Bottom of the lowest band, from local energies, in an oblique lattice with plane group p1

A particle in the infinite continuum has H = −∇² + V, where

V = 0.1 C₁ − 0.05 C₂ + 0.1 C₃
C₁ = cos x
C₂ = sin y
C₃ = cos(x − y)

The coordinates are the phases bᵢ·r of the cell's reciprocal basis, so ∇² = ∂x² + 0.5∂x∂y + 1.25∂y², with energies in units of ħ²b₁²/2m. Reciprocal vectors G = (h, j) have integer entries, and |G|² = h² + 0.5hj + 1.25j². Bound the least energy E₀, which is measured from V's mean.

Bounds and percentage ranges are rounded outwards (lower limits down, upper ones up). Percentages come from the printed numbers.

Term by term V ≥ −(0.1×1 + 0.05×1 + 0.1×1) = −0.25, and subdividing the cell proves V ≥ v = −0.221. To improve on E₀ ≥ −0.221, write H = (∇ + ∇S)†·(∇ + ∇S) + ε, with S real and periodic. Here ε = V + ∇²S − |∇S|² is the local energy of exp(−S). The first term is nonnegative and annihilates exp(−S), so min ε ≤ E₀ ≤ max ε (Barta).

Build S from C₁, C₂ and C₃. Each symmetrized wave C below has −∇²C = tC, so its coefficient in ∇Cᵢ·∇Cⱼ is that in CᵢCⱼ times (tᵢ + tⱼ − t)/2.

wave | t | size at most
C₁ | 1 | 1
C₂ | 1.25 | 1
C₃ | 1.75 | 1
C₄ = sin x | 1 | 1
C₅ = cos y | 1.25 | 1
C₆ = sin(x − y) | 1.75 | 1
C₇ = sin(x + y) | 2.75 | 1
C₈ = cos 2x | 4 | 1
C₉ = cos(2x − y) | 4.25 | 1
C₁₀ = sin(x − 2y) | 5 | 1
C₁₁ = cos 2y | 5 | 1
C₁₂ = cos(2x − 2y) | 7 | 1

C₁² = 1/2 + (1/2) C₈, so |∇C₁|² = 1/2 − (1/2) C₈
C₁C₂ = −(1/2) C₆ + (1/2) C₇, so ∇C₁·∇C₂ = −(1/8) C₆ − (1/8) C₇
C₁C₃ = (1/2) C₅ + (1/2) C₉, so ∇C₁·∇C₃ = (3/8) C₅ − (3/8) C₉
C₂² = 1/2 − (1/2) C₁₁, so |∇C₂|² = 5/8 + (5/8) C₁₁
C₂C₃ = (1/2) C₄ − (1/2) C₁₀, so ∇C₂·∇C₃ = (1/2) C₄ + (1/2) C₁₀
C₃² = 1/2 + (1/2) C₁₂, so |∇C₃|² = 7/8 − (7/8) C₁₂

For S = s₁C₁ + s₂C₂ + s₃C₃, ε has mean −0.5 s₁² − 0.625 s₂² − 0.875 s₃², and its terms include C₁ times 0.1 − s₁, C₂ times −0.05 − 1.25 s₂ and C₃ times 0.1 − 1.75 s₃.

The coefficients 0.1, −0.04 and 2/35 would make ∇²S cancel V. Tuned for a term-by-term estimate, S = 0.1 C₁ − 0.04 C₂ + 0.057 C₃ gives
ε = −0.008842875 + 0.00025 C₃ + 0.00228 C₄ − 0.004275 C₅ − 0.001 C₆ − 0.001 C₇ + 0.005 C₈ + 0.004275 C₉ + 0.00228 C₁₀ − 0.001 C₁₁ + 0.002842875 C₁₂.
The waves add up to at most 0.024203 in size, so E₀ ≥ −0.03305.

Tuned for the true minimum, S = 0.09 C₁ − 0.035 C₂ + 0.057 C₃ gives
ε = −0.0076585 + 0.01 C₁ − 0.00625 C₂ + 0.00025 C₃ + 0.001995 C₄ − 0.0038475 C₅ − 0.0007875 C₆ − 0.0007875 C₇ + 0.00405 C₈ + 0.0038475 C₉ + 0.001995 C₁₀ − 0.000765625 C₁₁ + 0.002842875 C₁₂.
At (3π/2, 0), ε ≈ −0.02543, and subdivision proves −0.02665 ≤ ε ≤ 0.0146 everywhere.

Since min ε is concave in S, it can be maximized numerically, and then proved by subdivision. The listed waves join S in order of their terms' sizes in the last ε above. The shortfall is measured from the upper end of −0.008844 ≤ E₀ ≤ −0.008843, which Ritz's method and a Schur complement give in 445 fully symmetric functions (the ground state is positive, so it has that symmetry).

waves in S | rounded coefficients of C₁, C₂, C₃ | E₀ ≥ | relative shortfall | time
C₁, C₂ and C₃ | 0.089, −0.035, 0.057 | −0.02665 | 201% | 32 ms
+ C₅, C₈ | 0.099, −0.040, 0.055 | −0.01663 | 88% | 51 ms
+ C₄, C₉, C₁₂ | 0.100, −0.040, 0.057 | −0.01219 | 38% | 49 ms
+ C₆, C₇, C₁₀, C₁₁ | 0.100, −0.040, 0.057 | −0.00965 | 9.1% | 0.1 s
+ 12 more from the previous row's ε | 0.100, −0.040, 0.057 | −0.00926 | 4.7% | 0.2 s
+ 24 more from the previous row's ε | 0.100, −0.040, 0.057 | −0.00915 | 3.5% | 0.3 s

The dual of the first row minimizes the energy over densities subject only to the uncertainty relation ⟨−∇²⟩ ≥ (1/4) ⟨C₁⟩²/⟨1/2 − (1/2) C₈⟩ and those for other mixtures of C₁, C₂ and C₃. These means are uncertified:

mean of | relaxed density | ground state
C₁ | −0.23 | −0.10
C₂ | 0.11 | 0.04
C₃ | −0.21 | −0.06
−∇² | 0.023 | 0.0088

Second-order perturbation theory gives −0.1²×(1/2)/1 − 0.05²×(1/2)/1.25 − 0.1²×(1/2)/1.75 ≈ −0.008857, which is provably too low, by 0.14% to 0.16% of |E₀|.